Diamagnetism and the Landau bound combined

A particle in the plane has H = Π² + V, where Π = p − A and ħ = 2m = 1. The field curl A is B = 6r + 4, and V = r² − 2/r. Enclose its lowest energy E₀ over all angular momenta.

Bounds are rounded outwards (lower ones down, upper ones up). Gaps and percentages come from the rounded numbers as printed.

As [Π₁, Π₂] = iB, Π² − B is a square. By the diamagnetic inequality also Π² ≥ div W − W² for any radial field W, with div W = W′ + W/r. Mixing them in shares θ and 1 − θ gives H ≥ U = V + θB + (1 − θ)(div W − W²).

θ = 0 with W = r/4 + 2 has
  U = r² − 2/r + (−r²/16 − r − 7/2 + 2/r) = 15r²/16 − r − 7/2
  U + 19/5 = 15r²/16 − r + 3/10 = (5/6)(r − 3/5)² + 5r²/48 ≥ 0
so E₀ ≥ −19/5 = −3.8.

θ = 1/4 with W = r/2 + 8/3 has
  U = r² − 2/r + (1/4)(6r + 4) + (3/4)(−r²/4 − 8r/3 − 55/9 + 8/(3r)) = 13r²/16 − r/2 − 43/12
  U + 11/3 = 13r²/16 − r/2 + 1/12 = (3/4)(r − 1/3)² + r²/16 ≥ 0
so E₀ ≥ −11/3 > −3.67.

Upper bound. Take A azimuthal, of size 2r² + 2r. Radial states see the potential 4r⁴ + 8r³ + 5r² − 2/r. Take ψ = (1 + 3r)φ with φ = e^(−9r/2), so that ψ′/φ = −27r/2 − 3/2. Averaging over the normalized φ², ⟨rⁿ⁺¹⟩/⟨rⁿ⟩ = (n + 2)/9, so ⟨1/r⟩ = 9, ⟨r⟩ = 2/9, ⟨r²⟩ = 2/27, ⟨r³⟩ = 8/243, ⟨r⁴⟩ = 40/2187, ⟨r⁵⟩ = 80/6561 and ⟨r⁶⟩ = 560/59049. Then
  norm = ⟨9r² + 6r + 1⟩ = 2/3 + 4/3 + 1 = 3
  kinetic = ⟨729r²/4 + 81r/2 + 9/4⟩ = 27/2 + 9 + 9/4 = 99/4
  potential = ⟨36r⁶ + 96r⁵ + 97r⁴ + 38r³ + 5r² − 18r − 12 − 2/r⟩ = 2240/6561 + 2560/2187 + 3880/2187 + 304/243 + 10/27 − 4 − 12 − 18 = −190876/6561
and E₀ ≤ (99/4 − 190876/6561)/3 < −1.44.

So −3.67 ≤ E₀ ≤ −1.44, a gap of 25% of ⟨Π²⟩ (8.97). Numerically (uncertified) E₀ ≈ −1.602. On the same scale the lower bounds −3.80 and −3.67 miss it by 25% and 23%, and the upper by 1.8%.